Temple and Schur bounds for Mn₃Fe as a cubane

Sites 1, 2, 4 are Mn³⁺ (s = 2); site 3 is Fe³⁺ (s = 5/2). H = Σ J Sᵢ·Sⱼ over 6 bonds (model values, cm⁻¹):
J = 30 on 1–3
J = 25 on 3–4
J = 20 on 2–3
J = 6 on 1–2, 1–4
J = 4 on 2–4
Bound E(S), the lowest energy of total spin S, and find the ground state's spin.

Bounds are rounded outwards (lower ones down, upper ones up), and the squared elements w and the terms of Schur's sum are rounded up. Errors and differences come from the printed numbers.

With S(…) summing spins, H is H₀ = 4 S₂·S₄ + 6 S₁·S(2,4) + 25 S(1,2,4)·S₃ plus V = 5 S₁·S₃ − 5 S₂·S₃. If S(2,4) and S(1,2,4) have spins a and b, H₀ has Kambe's levels ε = −a(a+1) − 9.5 b(b+1) + 12.5 S(S+1) − 151.375. Piece by piece,
  5 S₁·S₃ ≥ −5×2×(5/2 + 1) = −35
  −5 S₂·S₃ ≥ −5×2×(5/2) = −25
So V ≥ −35 − 25 = −60.

By Weyl, a sector's nth level is at least its nth ε − 60; ρ is this bound for n = 2. Its first Kambe state has ⟨H⟩ = η ≥ E, where each bond of V adds J × projection factors × the dot product of the groups it joins. V's squared elements w to other states follow from 6j symbols, and only nonzero ones are listed. Temple gives E ≥ η − Σw/(ρ − η) if η < ρ. The Schur complement gives E ≥ L if L < ρ and Σ w/(ε − 60 − L) ≤ η − L.

S = 7/2, 18 multiplets: (a, b) = (4, 6) at ε = −373.5, (4, 5) at −259.5, (3, 5) at −251.5, (4, 4) at −164.5, …
  η = −373.5 + 5×(1/3)×(−35/2) − 5×(1/3)×(−35/2) = −373.5, and ρ = −319.5.
  To (4, 5) at −259.5: w = (2×5 + 5)²×455/792 < 129.27
  To (3, 5) at −251.5: w = 5²×455/264 < 43.088
  Temple: E ≥ −373.5 − 172.358/54 ≥ −376.70.
  Schur: L = −376.44 works, as 129.27/56.94 + 43.088/64.94 ≤ 2.2703 + 0.6636 = 2.9339 ≤ 2.94.

S = 5/2, 18 multiplets: (a, b) = (4, 5) at ε = −347, (3, 5) at −339, (4, 4) at −252, (3, 4) at −244, …
  η = −347 + 5×(4/15)×(−15) − 5×(11/30)×(−15) = −339.5, and ρ = −399.
  To (3, 5) at −339: w = 5²×3/4 = 18.75
  To (4, 4) at −252: w = (2×5 + 5)²×7/8 < 196.9
  To (3, 4) at −244: w = 5²×11/8 = 34.375
  Temple fails, as η ≥ ρ.
  Schur: L = −399.33 works, as 18.75/0.33 + 196.9/87.33 + 34.375/95.33 ≤ 56.819 + 2.255 + 0.361 = 59.435 ≤ 59.83.

S = 3/2, 15 multiplets: (a, b) = (4, 4) at ε = −314.5, (3, 4) at −306.5, (2, 4) at −300.5, (4, 3) at −238.5, …
  η = −314.5 + 5×(3/20)×(−25/2) − 5×(17/40)×(−25/2) = −297.3125, and ρ = −366.5.
  To (3, 4) at −306.5: w = 5²×2475/1792 < 34.53
  To (4, 3) at −238.5: w = (2×5 + 5)²×1485/1792 < 186.5
  To (3, 3) at −230.5: w = 5²×12375/12544 < 24.67
  Temple fails, as η ≥ ρ.
  Schur: L = −367.02 works, as 34.53/0.52 + 186.5/68.52 + 24.67/76.52 ≤ 66.404 + 2.722 + 0.323 = 69.449 ≤ 69.7075.

Diagonalization certifies −375.00113 ≤ E(7/2) ≤ −375.00112. Errors from that upper end, relative to η − E ≈ −373.5 + 375.00112 = 1.50112, with Schur and Ritz keeping the lowest Kambe states exactly:
  Weyl: ≥ −433.5 (3897%)
  Temple: ≥ −376.70 (113%)
  1 state: ≥ −376.44 (95.9%), ≤ −373.5 (100%)
  2 states: ≥ −375.34 (23%), ≤ −374.56 (29%)
  3 states: ≥ −375.014 (0.86%), ≤ −374.968 (2.2%)
  5 states: ≥ −375.00197 (0.057%), ≤ −374.9981 (0.20%)
  9 states: ≥ −375.00113 (<0.01%), ≤ −375.00110 (<0.01%)
With the true second level, about −263.17, in place of ρ, Temple's formula would give −373.5 − 172.358/110.33 ≈ −375.062, an error of 4.1%.

For other spins Weyl gives E(1/2) ≥ −336 from (4, 3), E(9/2) ≥ −321 from (4, 6), E(11/2) ≥ −183.5 from (4, 6), and no less for the rest. That leaves S = 5/2 and 7/2 open. With every sector diagonalized, E(7/2) ≤ −375.00112 and any other spin has E ≥ −350.947, so 7/2 is lowest, by at least 24.05412 cm⁻¹.